Is there a gap in a qutrit chain with the moves 01 ↔ 02 and 10 ↔ 20?

Each site of an infinite chain has the states |0⟩, |1⟩, |2⟩, and H = Σhᵢ, where hᵢ acts on 2 consecutive sites as P₁ + P₂ + (1/2)P₃, with orthogonal projectors on
P₁: 2|01⟩ − |02⟩
P₂: |10⟩ − 2|20⟩
P₃: |12⟩
Bound Δ, the infimum of the positive spectrum over all finite defects and domain walls between zero-energy states.

All bounds are rounded outwards (lower ones down, upper ones up). The percentage width comes from the printed bounds.

The moves conserve the count N(1) + N(2). Up to period 3, the repeating patterns on which no term acts are 0, 1 and 2.

Upper bounds. H maps a finite defect in such patterns only to other shapes and positions of it, and any positive level among these is at least Δ. A search of thousands of defects for low levels gave these examples:
- …000 111… and …000 2 111… form a closed class, which stays in place. On it 5H = [[4,−2], [−2,1]]. Here there is 1 zero mode, and the next level is 1.
- …000 222… and …000 1 222… form a closed class, which stays in place. On it 10H = [[2,−4], [−4,13]]. Here the lowest level is (15 − √185)/20 ≤ 0.06993.
- …000 11 000…, …000 21 000…, …000 12 000… and …000 22 000… form a closed class, which stays in place. On it 10H = [[10,−4,−4,0], [−4,4,0,−4], [−4,0,21,−4], [0,−4,−4,10]]. Here the lowest level is at most 0.0151095, a root of 50x³ − 175x² + 135x − 2.

On 3 sites, h₁+h₂ splits the strings on which it acts into connected classes:
001 002 (and 3 more with this spectrum): [[4,−2], [−2,1]]/5, eigenvalues 0, 1
010 020: [[5,−4], [−4,5]]/5, eigenvalues 1/5, 9/5
012 022 (and 1 more with this spectrum): [[13,−4], [−4,2]]/10, characteristic polynomial 10x² − 15x + 1, eigenvalues (15 − √185)/20, (15 + √185)/20
101 102 201 202: [[5,−2,−2,0], [−2,2,0,−2], [−2,0,8,−2], [0,−2,−2,5]]/5, eigenvalues 0, 1 (×2), 2
112 (and 3 more with this spectrum): 1/2

Lower bounds. Let εₘ be the least nonzero level of m consecutive terms with open ends. Terms more than 1 apart commute, so their products are ≥ 0, and ‖h‖ ≤ 1. Squaring the block and adding its translates, as Knabe did, then gives Δ ≥ (mεₘ − 1)/(m − 1), which no length below makes positive. More flexibly, a semidefinite program makes Σᵢⱼhᵢhⱼ/(m − |i − j|) − γΣhᵢ/m + Y⊗1 − 1⊗Y ≥ 0 on the block, where Y acts on the excited states of m − 1 terms, within each class of strings that they connect. Over all translates Y cancels and only distant products are missing, so H² ≥ γH and Δ ≥ γ.
m | largest matrix | εₘ ≥ | in the class of | unknowns in Y | γ | seconds
2 | 4 | 0.0699 | 012 | 3 | fails (≈ −0.18) | 0.02
3 | 4 | 0.0151 | 0110 | 23 | 0.0151094 | 0.1
4 | 8 | 0.0151 | 00110 | – | not run | 0.06
5 | 16 | 0.0151 | 000110 | – | not run | 0.2
6 | 16 | 0.0151 | 0000110 | – | not run | 0.4
7 | 32 | 0.0151 | 00000110 | – | not run | 0.9

What mattered at m = 3. Each version of that inequality is limited by a worst block state (uncertified), whose products at distance 0, 1, … add up to about the best γ, in units of its energy. With Y = 0 it has 25, 50, 25% of its energy on successive terms (averaged over degenerate states), whereas Y forces equal shares.
version | % of its energy in the leading parts of h | products by distance | γ
Y = 0 | P₃: 62, P₁: 19, P₂: 19 | 0.686, −0.917, ≈0 | none
no products beyond distance 1 | P₃: 64, P₁: 18, P₂: 18 | 0.683, −0.861 | none
full | P₃: 76, P₁: 12, P₂: 12 | 0.6233, −0.7306, 0.1224 | 0.0151094

So 0.0151094 ≤ Δ ≤ 0.0151095, a width of under 0.001% of the upper bound.